A four-state model of the occupation of 6π in GeS, bounded by hand

GeS has a bond of 2.03 Å, with z pointing from Ge to S. Take the Coulomb Hamiltonian Ĥ of 10 electrons (38 more are frozen) in 8 orbitals: 10σ² 11σ² 12σ² 5π⁴ of Hartree–Fock (RHF) in cc-pVTZ, and the 3 virtual combinations closest to the STO-3G space. A is the occupation of 6π, the number of electrons in that shell.

Keep only the RHF determinant Φ and the normalized parts 5π² → 6π² of ĤΦ, 12σ 5π → 6π 13σ of ĤΦ and 11σ² → 6π² of ĤΦ. In that order, rounding defines a finite model. With rows separated by semicolons, the energy above Φ's, in 0.01 Eh, is
H = [0, 13, 13, 8; 13, 79, 15, 2; 13, 15, 92, 0; 8, 2, 0, 88],
and A = 0.1B, with
B = [0, 0, 0, 0; 0, 20, 0, 0; 0, 0, 10, 0; 0, 0, 0, 20].
Enclose ⟨B⟩ in the lowest eigenvector ψ of H, whose eigenvalue is E₀. Bounds are rounded outwards.

The bounds on s² and 2sΔ, and the second proof's energy U, are rounded up before they are used. Widths and the percentage come from the printed numbers.

Without its first row and column, H has Gershgorin discs that start at 79 − 15 − 2 = 62, 92 − 15 = 77 and 88 − 2 = 86. By interlacing, its second eigenvalue is at least β = 62. The discs of B give 0 ≤ B ≤ 20. A trial vector with mean energy U and variance σ² is within an angle of ψ whose sine s obeys s² ≤ σ²/(σ² + (β − U)²). If B has mean b and variance Δ² in it, splitting ψ along and across it gives b − 2sΔ − s²(b − 0) ≤ ⟨B⟩ ≤ b + 2sΔ + s²(20 − b).

Φ itself has U = b = 0, σ² = 13² + 13² + 8² = 402 and Δ² = 0. So s² ≤ 402/(402 + 62²) ≈ 0.0947, 2sΔ ≤ 0, and ⟨B⟩ lies in [0.0, 1.9].

First-order perturbation theory gives (1, −13/79, −13/92, −8/88), and 20 times that rounds to v = (20, −3, −3, −2). Then v·v = 422, Hv = (−94, −26, −61, −22) and Bv = (0, −60, −30, −40), so U = −1575/422 ≈ −3.7322, σ² = 13717/422 − U² ≈ 18.575, b = 350/422 ≈ 0.829 and Δ² = 6100/422 − b² ≈ 13.77. So s² ≤ 18.575/(18.575 + 65.732²) ≈ 0.00429, 2sΔ ≤ 0.487, and ⟨B⟩ lies in [0.3, 1.4].

Correcting each entry but the first by its residual over H_ii − U gives (20, −3 + 37.2/82.7, −3 + 72.2/95.7, −2 + 29.5/91.7), and 5 times that rounds to v = (100, −13, −11, −8). Then v·v = 10354, Hv = (−376, 92, 93, 70) and Bv = (0, −260, −110, −160), so U = −40379/10354 ≈ −3.899845, σ² = 163389/10354 − U² ≈ 0.57148, b = 5870/10354 ≈ 0.567 and Δ² = 105300/10354 − b² ≈ 9.849. So s² ≤ 0.57148/(0.57148 + 65.9²) ≈ 0.000132, 2sΔ ≤ 0.0722, and ⟨B⟩ lies in [0.49, 0.65].

A second proof needs no gap. If H + λB − L is positive, its mean in ψ gives λ⟨B⟩ ≥ L − E₀ ≥ L − U, with U = −3.8998 from the last v. Each L is just under the lowest eigenvalue of H + λB, found numerically, at the best of 12 round λ of each sign. For λ = 0.2 and L = −3.7877 that matrix is [3.7877, 13, 13, 8; 13, 86.7877, 15, 2; 13, 15, 97.7877, 0; 8, 2, 0, 95.7877]. Eliminating from the last row up, exactly but shown rounded, leaves [3.11956, 12.83296, 13; 12.83296, 86.74594, 15; 13, 15, 97.7877], then [1.39132, 10.83885; 10.83885, 84.44504], and finally 1.39132 − 10.83885²/84.44504 ≈ 0.0001. All pivots are positive, so ⟨B⟩ ≥ (−3.7877 + 3.8998)/0.2 = 0.5605.

For λ = −0.2 and L = −4.0316 that matrix is [4.0316, 13, 13, 8; 13, 79.0316, 15, 2; 13, 15, 94.0316, 0; 8, 2, 0, 88.0316]. Eliminating from the last row up, exactly but shown rounded, leaves [3.30459, 12.81825, 13; 12.81825, 78.98616, 15; 13, 15, 94.0316], then [1.50732, 10.74448; 10.74448, 76.59335], and finally 1.50732 − 10.74448²/76.59335 ≈ 9×10⁻⁵. All pivots are positive, so ⟨B⟩ ≤ (−4.0316 + 3.8998)/(−0.2) = 0.659.

The second proof's interval is 1.6 times narrower than the first proof's best. Together they put ⟨B⟩ in [0.5605, 0.65], and this model's ⟨A⟩ in [0.05605, 0.065]. Diagonalization (uncertified) gives E₀ = −3.9052, a second eigenvalue of 69.1 against β = 62, and ⟨B⟩ = 0.609, of whose size the width is 15%. With all ¹A₁ states of these orbitals, ⟨A⟩ would be 0.12; the bounds cover neither the truncation nor the rounding.